Six strictly correlated electrons in an exponential dot

In the continuous plane, six electrons have a density ρ ∝ exp(−2r). Pairs at distance d repel with w = 1/d − 1/√(d² + 16). V is the least mean repulsion of any plan, a joint distribution of the 6 positions with density ρ.

Bounds on V are rounded outwards (lower ones down, upper ones up), and percentages come from the printed numbers.

A first bound uses only ∫r²ρ = 6·1.5 = 9. As Σ_{i<j} d² = 6Σ|r_i|² − |Σr_i|², the mean d² of the 15 pairs is at most (2/5)·9 = 3.6, and since w is falling and convex in d², V is at least 15 times w at that d²: V ≥ 4.51.

Upper bounds. The mean number N(r) within r is 1, 2, … at r = 0.366, 0.594, 0.839, 1.14, 1.62. Cut ρ into 2400 thin annuli of equal weight, deal them into 400 equally likely configurations, optimize each one's angles and rotate it at random. Placing electrons at N(r) = t, 1 + t, 2 + t, … for 0 < t < 1 gives V ≤ 7.94847, the zigzag t, 2 − t, 2 + t, 4 − t, 4 + t, … gives 7.80547, and annealing the deal gives 7.78048 (7 s).

Lower bounds. Suppose w ≥ g = u(r) + u(r′) + Σ_{l≤L} K_l(r, r′) cos lθ at all radii and mutual angles θ, where each kernel K_l is positive semidefinite. Summed over all pairs and self-pairs, its term is a sum of squared multipole moments, which average at least those of ρ (zero for l > 0). So V ≥ 5∫ρu + ½∬ρρK₀ − ½Σ∫ρK_l(r, r). A semidefinite program finds g in 18 radial splines, and interval arithmetic checks it everywhere, lowering it slightly where needed. Gaps to the best plan are relative to its repulsion:
L | unknowns | V ≥ | gap | time | g at r = r′ = 0.84
0 | 171 | 5.94180 | 24% | 5 s | 0.365
1 | 342 | 7.52071 | 3.3% | 7 s | 0.584 + 0.275 cos θ
2 | 513 | 7.77762 | 0.037% | 10 s | 0.693 + 0.420 cos θ + 0.091 cos 2θ
3 | 684 | 7.77946 | 0.013% | 14 s | 0.712 + 0.446 cos θ + 0.110 cos 2θ + 0.012 cos 3θ
4 | 855 | no gain | 0.013% | 19 s | 0.712 + 0.446 cos θ + 0.110 cos 2θ + 0.011 cos 3θ
Terms of g under 0.0005 in size are left out.

So 7.77946 ≤ V ≤ 7.78048. What follows is uncertified.

The bound's derivative approximates the Kantorovich potential v = δV/δρ; a trap −v would balance the repulsion. The last three columns are averages over the best plan, for an electron at r and for the count within r:
r | N(r) | ρ | v − v(2.6) | outward force | distance to nearest neighbour | count's variance
0.14 | 0.20 | 2.9 | 4.41 | 1.5 | 0.73 | 0.16
0.27 | 0.62 | 2.2 | 4.15 | 2.5 | 0.69 | 0.24
0.4 | 1.15 | 1.7 | 3.79 | 3.0 | 0.69 | 0.17
0.52 | 1.67 | 1.4 | 3.42 | 3.2 | 0.73 | 0.40
0.64 | 2.20 | 1.1 | 3.04 | 3.1 | 0.76 | 0.48
0.77 | 2.73 | 0.82 | 2.65 | 2.9 | 0.83 | 0.23
0.91 | 3.26 | 0.62 | 2.26 | 2.6 | 0.90 | 0.25
1.1 | 3.87 | 0.42 | 1.80 | 2.2 | 1.0 | 0.54
1.3 | 4.40 | 0.28 | 1.39 | 1.8 | 1.1 | 0.41
1.5 | 4.81 | 0.19 | 1.06 | 1.5 | 1.3 | 0.17
1.9 | 5.36 | 0.085 | 0.551 | 1.1 | 1.5 | 0.23
2.6 | 5.79 | 0.021 | 0 | 0.58 | 2.1 | 0.16

How closely the rounded series for g follow w at r = r′ = 0.84:
θ | w | L = 1 | L = 2 | L = 3
15° | 4.311 | 0.850 | 1.177 | 1.247
30° | 2.051 | 0.822 | 1.102 | 1.153
45° | 1.309 | 0.778 | 0.990 | 1.019
60° | 0.946 | 0.722 | 0.858 | 0.868
75° | 0.736 | 0.655 | 0.723 | 0.724
90° | 0.602 | 0.584 | 0.602 | 0.602
105° | 0.513 | 0.513 | 0.505 | 0.510
120° | 0.452 | 0.447 | 0.438 | 0.446
150° | 0.385 | 0.346 | 0.375 | 0.381
180° | 0.365 | 0.309 | 0.364 | 0.364

Each program's dual is a relaxed pair distribution. In any plan 6 + 2⟨Σ_{i<j} cos lθ⟩ is a mean square, but these distributions need to keep it nonnegative only for l ≤ L:
l | L = 1 | L = 2 | L = 3 | plan
1 | 0.6 | 0.1 | 0.009 | 0.002
2 | −18 | 2.5 | 2.7 | 2.7
3 | 18 | −2.1 | 0.03 | 0.009
4 | 19 | 22 | 17 | 15
5 | −7 | −1.3 | 0.4 | 0.1
6 | 4 | 15 | 12 | 9

Some of the plan's configurations, as radii and angles from the outermost, with their repulsion before rounding:
3.0 at 0°, 1.0 at 140°, 0.97 at 231°, 0.71 at 53°, 0.68 at 318°, 0.098 at 178°: repulsion 7.62
2.4 at 0°, 1.2 at 177°, 0.85 at 267°, 0.83 at 88°, 0.52 at 357°, 0.18 at 180°: repulsion 7.79
2.1 at 0°, 1.2 at 136°, 1.2 at 234°, 0.58 at 56°, 0.53 at 314°, 0.24 at 180°: repulsion 7.84
1.8 at 0°, 1.5 at 166°, 0.96 at 261°, 0.75 at 82°, 0.39 at 345°, 0.29 at 181°: repulsion 7.85
1.7 at 0°, 1.5 at 143°, 1.2 at 249°, 0.59 at 70°, 0.40 at 322°, 0.34 at 181°: repulsion 7.84